Does a stack of four dielectric layers reflect at every angle up to 45°?

An infinite stack of period 1 has thicknesses d = 0.6, 0.1, 0.2 and 0.1 and permittivities ε = 5, 8, 20 and 10. Let ν be the period over the vacuum wavelength, and λ = (2πν)². Light that has angle θ in vacuum obeys −(p u′)′ = λ w u, with p = 1 and w = ε − sin²θ for TE waves, or p = 1/ε and w = 1 − sin²θ/ε for TM waves. The first gap runs from ν₁ to ν₂. Is any frequency in it for both polarizations and all θ ≤ 45°?

Bounds are rounded outwards (lower ones down, upper ones up). Percentages come from the printed numbers.

As θ grows w falls, so by min–max every edge rises, and only ν₂ at 0° and ν₁ at 45° matter. At 0° the two polarizations have the same bands, so start there with TE. The edges are the two lowest antiperiodic eigenvalues λⱼ = 1/xⱼ, and by Hadamard's theorem the period's transfer matrix has (2 + tr T)/4 = Π(1 − λxⱼ). A layer with r = d/p, m = wd and φ² = λrm multiplies (u, pu′) by [[cos φ, r sin φ/φ], [−λm sin φ/φ, cos φ]]. The running product T is a power series with exact rational coefficients, shown here cut short and rounded:

through layer | r | m | T₁₁ | T₁₂ | T₂₁ | T₂₂
1 | 0.6 | 3 | 1 − 0.9λ + 0.135λ² | 0.6 − 0.18λ | −3λ + 0.9λ² | 1 − 0.9λ + 0.135λ²
2 | 0.1 | 0.8 | 1 − 1.24λ + 0.26527λ² | 0.7 − 0.29533λ | −3.8λ + 1.7507λ² | 1 − 1.42λ + 0.32167λ²
3 | 0.2 | 4 | 1 − 2.4λ + 1.2394λ² | 0.9 − 0.886λ | −7.8λ + 8.764λ² | 1 − 4.62λ + 2.471λ²
4 | 0.1 | 1 | 1 − 3.23λ + 2.2492λ² | 1 − 1.3947λ | −8.8λ + 11.571λ² | 1 − 5.57λ + 3.6034λ²

The full, unrounded product has
(2 + tr T)/4 ≈ 1 − 2.2 λ + 1.463158 λ² − 0.3891337 λ³ + 0.05557966 λ⁴ − 0.004948437 λ⁵ + …

The xⱼ are the Green's operator's eigenvalues, all positive, and Newton's identities give its traces sₙ = Σ xⱼⁿ:
s₁ = Σr Σm/4 = 1×8.8/4 = 2.2
s₂ ≈ 2.2 s₁ − 1.463158 × 2 ≈ 1.913684
s₃ ≈ 2.2 s₂ − 1.463158 s₁ + 0.3891337 × 3 ≈ 2.158558
s₄ ≈ 2.2 s₃ − 1.463158 s₂ + 0.3891337 s₁ − 0.05557966 × 4 ≈ 2.582581
s₅ ≈ 2.2 s₄ − 1.463158 s₃ + 0.3891337 s₂ − 0.05557966 s₁ + 0.004948437 × 5 ≈ 3.170513

Since x₁ ≤ s₁, ν₁ ≥ 0.107 (Lyapunov, Krein). The ratio sₙ/sₙ₋₁ bounds x₁ from below, being a weighted mean of the xⱼ. Likewise the roots of (s₃ − xs₂)(s₅ − xs₄) = (s₄ − xs₃)² are Ritz values, and bound x₁ and x₂ from below. From these s₂ to s₅, x² − 1.74181x + 0.615162 ≈ 0, so x₁ ≥ 1.2494 and x₂ ≥ 0.492. Each leaves less of s₅ for the other: x₁⁵ + x₂⁵ ≤ s₅, with x₂ ≤ x₁, gives x₁ ≤ 1.2573 and x₂ ≤ 0.661. The exact traces confirm all four. Without rounding, in terms of ν = 1/(2π√x), and ending at other traces, against a true gap of about 0.06963 (uncertified, from the roots of 2 + tr T):

last trace | ν₁ | ν₂ | share of the gap proved
1 | ≥ 0.107 | ≥ 0.151 | none
2 | [0.135, 0.171] | ≥ 0.160 | none
3 | [0.1399, 0.1499] | ≥ 0.167 | 24.6%
4 | [0.1413, 0.1446] | [0.177, 0.344] | 46.5%
5 | [0.14194, 0.14239] | [0.195, 0.227] | 75.6%
6 | [0.142059, 0.142095] | [0.2079, 0.2139] | 94.5%
7 | [0.1420698, 0.1420725] | [0.21104, 0.21205] | 99.0%
8 | [0.1420706, 0.1420709] | [0.21159, 0.21176] | 99.8%
9 | [0.1420707, 0.1420708] | [0.211688, 0.211714] | 99.98%

For TM at 45°:

through layer | r | m | T₁₁ | T₁₂ | T₂₁ | T₂₂
1 | 3 | 0.54 | 1 − 0.81λ + 0.10935λ² | 3 − 0.81λ | −0.54λ + 0.1458λ² | 1 − 0.81λ + 0.10935λ²
2 | 0.8 | 0.09375 | 1 − 1.2795λ + 0.26200λ² | 3.8 − 1.5805λ | −0.63375λ + 0.24316λ² | 1 − 1.1288λ + 0.21941λ²
3 | 4 | 0.195 | 1 − 4.2045λ + 2.0885λ² | 7.8 − 8.0975λ | −0.82875λ + 0.76517λ² | 1 − 2.2598λ + 1.0895λ²
4 | 1 | 0.095 | 1 − 5.0808λ + 3.0669λ² | 8.8 − 10.744λ | −0.92375λ + 1.2055λ² | 1 − 3.0483λ + 1.9782λ²

The full, unrounded product has
(2 + tr T)/4 ≈ 1 − 2.03225 λ + 1.26128 λ² − 0.313117 λ³ + 0.0417361 λ⁴ − 0.00346709 λ⁵ + …

s₁ = Σr Σm/4 = 8.8×0.92375/4 = 2.03225
s₂ ≈ 2.03225 s₁ − 1.26128 × 2 ≈ 1.60748
s₃ ≈ 2.03225 s₂ − 1.26128 s₁ + 0.313117 × 3 ≈ 1.64292
s₄ ≈ 2.03225 s₃ − 1.26128 s₂ + 0.313117 s₁ − 0.0417361 × 4 ≈ 1.78073
s₅ ≈ 2.03225 s₄ − 1.26128 s₃ + 0.313117 s₂ − 0.0417361 s₁ + 0.00346709 × 5 ≈ 1.98255

From these s₂ to s₅, x² − 1.6002x + 0.52768 ≈ 0, so x₁ ≥ 1.1354 and x₂ ≥ 0.464. Then x₁ ≤ 1.1442 and x₂ ≤ 0.626. The exact traces confirm all four. Without rounding, in terms of ν = 1/(2π√x), and ending at other traces, against a true gap of about 0.068366:

last trace | ν₁ | ν₂ | share of the gap proved
1 | ≥ 0.111 | ≥ 0.157 | none
2 | [0.141, 0.179] | ≥ 0.168 | none
3 | [0.146, 0.158] | ≥ 0.174 | 23.4%
4 | [0.1480, 0.1519] | [0.183, 0.359] | 45.5%
5 | [0.14879, 0.14937] | [0.201, 0.234] | 75.5%
6 | [0.148948, 0.148997] | [0.2135, 0.2197] | 94.3%
7 | [0.1489633, 0.1489669] | [0.2166, 0.2177] | 98.9%
8 | [0.1489644, 0.1489647] | [0.21722, 0.21739] | 99.8%
9 | [0.1489645, 0.1489646] | [0.217314, 0.217340] | 99.98%

So ν₁ at 45° lies in [0.1489645, 0.1489646] for TM, and nine traces likewise put it in [0.14495, 0.14496] for TE, against [0.211688, 0.211714] for ν₂ at 0°. Hence 0.1489646 < ν < 0.211688 is in the gap throughout, which is 90% of the gap proved at 0°.